A particle in a wavy disc with the harmonics 1, 4 and 6

A hard wall follows (0.8ρ cos t, ρ sin t), with ρ = 1 + 0.3 cos t − 0.05 cos 4t + 0.02 cos 6t. Bound the lowest eigenvalue λ of the continuum −∇² inside.

Bounds, including those on the sums u and v, are rounded outwards (lower ones down, upper ones up). Percentages come from the printed bounds.

The area is 0.83716π, so Faber–Krahn gives λ ≥ 6.908. In polar coordinates, these two sums solve −∇²ψ = k²ψ exactly, for k = 2.66 and 2.72:

u = J₀(2.66r) + 0.81 J₁(2.66r) cos θ − 0.39 J₂(2.66r) cos 2θ + 0.15 J₃(2.66r) cos 3θ − 1.2 J₄(2.66r) cos 4θ + 1.9 J₅(2.66r) cos 5θ
v = J₀(2.72r) + 0.83 J₁(2.72r) cos θ − 0.34 J₂(2.72r) cos 2θ + 0.17 J₃(2.72r) cos 3θ − 1.3 J₄(2.72r) cos 4θ + 2.2 J₅(2.72r) cos 5θ − 0.7 J₆(2.72r) cos 6θ

Along the part of the wall that symmetry doesn't repeat, with each term rounded to four decimals and left out if that gives zero:

t | r, θ | u on the wall | v on the wall
0° | 1.016, 0.0° | −0.1436 + 0.3571 − 0.1832 + 0.0382 − 0.1143 + 0.0523 = 0.0065 | −0.1699 + 0.3500 − 0.1615 + 0.0452 − 0.1330 + 0.0667 − 0.0051 = −0.0076
15° | 1.031, 18.5° | −0.1606 + 0.3292 − 0.1473 + 0.0222 − 0.0329 − 0.0025 = 0.0081 | −0.1865 + 0.3215 − 0.1297 + 0.0263 − 0.0382 − 0.0032 + 0.0020 = −0.0078
30° | 1.081, 35.8° | −0.2146 + 0.2525 − 0.0592 − 0.0129 + 0.1114 − 0.0682 = 0.0090 | −0.2388 + 0.2432 − 0.0519 − 0.0152 + 0.1293 − 0.0868 + 0.0059 = −0.0143
45° | 1.143, 51.3° | −0.2734 + 0.1639 + 0.0416 − 0.0426 + 0.1490 − 0.0199 = 0.0186 | −0.2947 + 0.1543 + 0.0363 − 0.0501 + 0.1725 − 0.0253 − 0.0059 = −0.0129
60° | 1.140, 65.2° | −0.2708 + 0.1110 + 0.1230 − 0.0455 + 0.0261 + 0.0709 = 0.0147 | −0.2923 + 0.1046 + 0.1072 − 0.0535 + 0.0302 + 0.0901 − 0.0081 = −0.0218
75° | 1.040, 77.9° | −0.1709 + 0.0714 + 0.1690 − 0.0237 − 0.0818 + 0.0503 = 0.0143 | −0.1966 + 0.0696 + 0.1487 − 0.0280 − 0.0951 + 0.0641 + 0.0017 = −0.0356
90° | 0.930, 90.0° | −0.0353 + 0.1725 − 0.0855 = 0.0517 | −0.0630 + 0.1530 − 0.0998 + 0.0032 = −0.0066
105° | 0.886, 102.1° | 0.0245 − 0.0898 + 0.1508 + 0.0169 − 0.0482 − 0.0248 = 0.0294 | −0.0033 − 0.0901 + 0.1342 + 0.0201 − 0.0564 − 0.0318 + 0.0007 = −0.0266
120° | 0.854, 114.8° | 0.0712 − 0.1851 + 0.1033 + 0.0253 + 0.0102 − 0.0199 = 0.0050 | 0.0436 − 0.1865 + 0.0921 + 0.0301 + 0.0119 − 0.0255 − 0.0017 = −0.0360
135° | 0.759, 128.7° | 0.2134 − 0.2912 + 0.0306 + 0.0178 + 0.0381 + 0.0032 = 0.0119 | 0.1873 − 0.2965 + 0.0274 + 0.0213 + 0.0447 + 0.0041 − 0.0006 = −0.0123
150° | 0.637, 144.2° | 0.4017 − 0.3792 − 0.0344 + 0.0038 + 0.0178 + 0.0061 = 0.0158 | 0.3796 − 0.3900 − 0.0310 + 0.0046 + 0.0210 + 0.0079 + 0.0003 = −0.0076
165° | 0.558, 161.5° | 0.5200 − 0.4269 − 0.0711 − 0.0050 − 0.0037 + 0.0001 = 0.0134 | 0.5013 − 0.4411 − 0.0643 − 0.0061 − 0.0044 + 0.0002 + 0.0001 = −0.0143
180° | 0.536, 180.0° | 0.5528 − 0.4426 − 0.0833 − 0.0080 − 0.0117 − 0.0027 = 0.0045 | 0.5352 − 0.4579 − 0.0754 − 0.0096 − 0.0137 − 0.0035 − 0.0001 = −0.0250

A fine grid with a bound on the second derivative proves u ≥ 0.0045 and v ≤ −0.0054 on the whole wall. As v(0) = 1, a nodal domain of v lies inside, so λ ≤ 2.72² = 7.3984. If u were negative somewhere inside, that nodal domain would have the level 2.66², and so by Faber–Krahn an area of at least 0.8173π. For r ≤ 0.15, |Jₘ(x)| ≤ (x/2)ᵐ/m! gives u ≥ J₀(0.399) − 0.170 > 0. The remaining area 0.81466π is too small. So u is positive, and by Barta λ ≥ 2.66² = 7.0756. Linear programs for the coefficients, which must leave a margin for the gaps in the grid, give:

highest order | lower | upper | gap/upper | time
0 | 4.33 | none found | – | 0.1 s
1 | 5.69 | 8.85 | 36% | 0.3 s
2 | 6.62 | 7.92 | 16% | 0.2 s
4 | 6.82 | 7.61 | 10% | 0.3 s
7 | 7.16 | 7.31 | 2.1% | 0.5 s
11 | 7.205 | 7.264 | 0.81% | 0.7 s
17 | 7.224 | 7.246 | 0.30% | 1.1 s

The best lower bound, 7.224, beats Faber–Krahn by 4.6%.